Electrons at fillings 1/7, 1/3 and 1/2 of bilayer graphene's N = 2 Landau level, near a stronger dielectric

Spin-polarized electrons on the infinite plane are confined to bilayer graphene's N = 2 Landau level, with ν particles per flux quantum. Lengths are in magnetic lengths ℓ, and energies in e²/ℓ. A half-space with 9 times the host's permittivity begins at distance 1.5, which gives each unit charge an image −0.8. The pair potential is v(r) = 1/r − 0.8/√(r² + 9), with transform v̂(k) = 2π(1 − 0.8 exp(−3k))/k. The level's form factor is F = 1 − (1/2)x + (1/16)x², with x = k². We bound ε, the least interaction energy per particle less the uniform mean field, in this projected model.

Bounds are rounded outwards: lower ones and their terms down, and upper ones (the trial states' energies) up. Gaps and percentages come from the printed numbers.

The guiding centres Rⱼ have a structure factor s = ⟨|Σⱼ exp(ik·Rⱼ)|²⟩/N ≥ 0, averaged over angles and without the mean density's peak. Write x = k² and [f] = ∫s f exp(−x/2) dx. A particle has on average aₘ = 2ν − 2(−1)ᵐ + [Lₘ] ≥ 0 partners of relative angular momentum m, with Laguerre's Lₘ(x). The statistics make aₘ = 0 for even m. With U = (1 − (1/2)x + (1/16)x²)² v̂/(4π), ε = ε₀ + [U]/2, where ε₀ = −½∫U exp(−x/2) dx = −0.26712, rounded down. Since s ≥ 0, any W ≤ U has [W] ≤ [U]. A certificate is a W whose moment the constraints bound from below. Interval arithmetic proves each inequality for all x > 0.

Those are the pair constraints. For three-fermion operators O, ⟨O†O + OO†⟩ ≥ 0 gives matrix conditions on the same unknowns. T2 is for a pair with odd m and a hole with angular momentum j about it, up to some m + j. Its diagonal is aₘ/4 + [ψ] ≥ 1, where ψ = 2(i!/(i + l)!) xˡ Lᵢ⁽ˡ⁾(x)² exp(−x/2), i = min(m, j) and l = |m − j|. T1 is for three particles, up to some total angular momentum, and starts with 3a₁ + a₃ ≥ 16 − 16/(3ν).

ν = 1/7.
W = 0.2298L₀ + 0.1383L₁ + 0.0846L₂ + 0.0308L₃ + 0.0262L₄ + 0.0066L₅ = 0.5163 − 0.5377x + 0.4002x²/2 − 0.2016x³/6 + 0.0592x⁴/24 − 0.0066x⁵/120 ≤ U

x | 0.5 | 1.3 | 2 | 5.1 | 7 | 13.1
U | 0.3747 | 0.0887 | 0.0218 | 0.0013 | 0.0598 | 3.700
W | 0.2934 | 0.0885 | 0.0102 | 0.0005 | 0.0306 | 3.700

So [W] = 0.3298 − 1.0326ν + 0.1383a₁ + 0.0308a₃ + 0.0066a₅, and ε ≥ −0.26712 + 0.09114 = −0.17598.

ν = 1/3.
W = 0.095L₀ + 0.0492L₁ + 0.0312L₂ + 0.0116L₄ + 0.0009L₅ = 0.1879 − 0.1625x + 0.1098x²/2 − 0.0554x³/6 + 0.0161x⁴/24 − 0.0009x⁵/120 ≤ U

x | 0.5 | 1 | 2.4 | 4 | 7.7 | 10 | 15 | 22.4
U | 0.3747 | 0.1519 | 0.0082 | 0 | 0.1319 | 0.8004 | 7.383 | 47.30
W | 0.1193 | 0.0717 | 0.0081 | −0.0106 | 0.1315 | 0.7779 | 7.206 | 46.91

So [W] = 0.1754 − 0.3758ν + 0.0492a₁ + 0.0009a₅, and ε ≥ −0.26712 + 0.02506 = −0.24206.

ν = 1/2. Use T2 for m = 1 and j = 4, with ψ = (1/12)x³(4 − x)² exp(−x/2). The optimum with pair constraints alone violates it, with a₁/4 + [ψ] = 0.529.
W = 0.1465L₀ + 0.0987L₁ + 0.0486L₂ + 0.0308L₃ + 0.0226L₄ − 0.0018L₆ + 0.0252ψ = 0.3454 − 0.3679x + 0.2496x²/2 − 0.0852x³/6 − 0.0044x⁴/24 + 0.0108x⁵/120 − 0.0018x⁶/720 + 0.0252ψ ≤ U

x | 0.5 | 1 | 2.4 | 5 | 7 | 10 | 18.9
U | 0.3747 | 0.1519 | 0.0082 | 0.0009 | 0.0598 | 0.8004 | 22.14
W | 0.1934 | 0.0995 | 0.0080 | 0.0001 | −0.0112 | 0.1225 | 22.06

So [W] ≥ 0.01686 + 0.0252(a₁/4 + [ψ] − 1) + 0.0308(3a₁ + a₃ − 16/3), and ε ≥ −0.26712 + 0.00843 = −0.25869.

Upper bounds come from Hartree–Fock states. Uniform occupation gives νε₀, and each density wave adds its direct energy less its exchange. Each crystal starts as named and is iterated towards self-consistency, which changes its pattern where marked. Two crystals that converged poorly, and one with nearly the same aₘ as another, are left out.

State | ν = 1/7 | ν = 1/3 | ν = 1/2
uniform occupation | −0.0381 | −0.0890 | −0.1335
stripes | −0.1317 (period 5.6) | −0.1892 (period 4.4) | −0.2131 (period 4.2)
triangular Wigner crystal | −0.1595 | −0.2103 | −0.2202
triangular crystal of 2-particle bubbles | −0.1475 (relaxed to a honeycomb) | −0.1812 | −0.2150
triangular crystal of 3-particle bubbles | – | – | −0.2030
triangular crystal of 4-particle bubbles | – | – | −0.1873

Optimized lower bounds follow, first from the pair constraints up to a given m, and last with one group of them left out.

Constraints | ν = 1/7 | ν = 1/3 | ν = 1/2 | Time
s ≥ 0 alone | −0.2672 | −0.2672 | −0.2672 | –
m ≤ 1 | −0.2588 | −0.2664 | −0.2672 | 0.04 s
m ≤ 3 | −0.2160 | −0.2550 | −0.2672 | 0.08 s
m ≤ 5 | −0.1758 | −0.2420 | −0.2672 | 0.06 s
m ≤ 7 | −0.1688 | −0.2406 | −0.2650 | 0.06 s
m ≤ 11 | −0.1666 | −0.2400 | −0.2648 | 0.1 s
m ≤ 15 | −0.1666 | −0.2396 | −0.2648 | 0.1 s
m ≤ 19 | −0.1665 | −0.2396 | −0.2648 | 0.2 s
pairs and T1 to 15 | −0.1665 | −0.2396 | −0.2524 | 0.2 s
pairs and T2 to 4 | −0.1665 | −0.2396 | −0.2644 | 0.1 s
pairs and T2 to 10 | −0.1665 | −0.2378 | −0.2493 | 0.4 s
pairs and T1 to 15 and T2 to 16 | −0.1663 | −0.2339 | −0.2479 | 1.4 s
m ≤ 19 without the statistics' zeros | −0.1665 | −0.2412 | −0.2650 | –
m ≤ 19 without aₘ ≥ 0 | −0.2632 | −0.2641 | −0.2649 | –

With gaps relative to the best trial state's gain over uniform occupation:
At ν = 1/7, −0.1663 ≤ ε ≤ −0.1595 (5.6%); T1 and T2 close 2.9% of the gap that pairs leave.
At ν = 1/3, −0.2339 ≤ ε ≤ −0.2103 (19%); T1 and T2 close 19% of the gap that pairs leave.
At ν = 1/2, −0.2479 ≤ ε ≤ −0.2202 (32%); T1 and T2 close 38% of the gap that pairs leave.

The first amplitudes at the relaxations' optima are uncertified, and 0 means under 0.0005.

m | 1 | 3 | 5 | 7
pseudopotential Vₘ | 0.282 | 0.141 | 0.0919 | 0.0653
ν = 1/7: aₘ with pair constraints | 0 | 0 | 0 | 0
with T1 and T2 | 0 | 0 | 0 | 0
in the best trial state | 0 | 0.01 | 0.10 | 0.39
ν = 1/3: aₘ with pair constraints | 0 | 1.22 | 1.74 | 4.21
with T1 and T2 | 0 | 1.63 | 1.89 | 1.11
in the best trial state | 0.28 | 1.40 | 2.08 | 1.52
ν = 1/2: aₘ with pair constraints | 0.17 | 4.70 | 1.36 | 0
with T1 and T2 | 0.72 | 3.19 | 2.02 | 1.30
in the best trial state | 1.17 | 2.57 | 1.99 | 1.50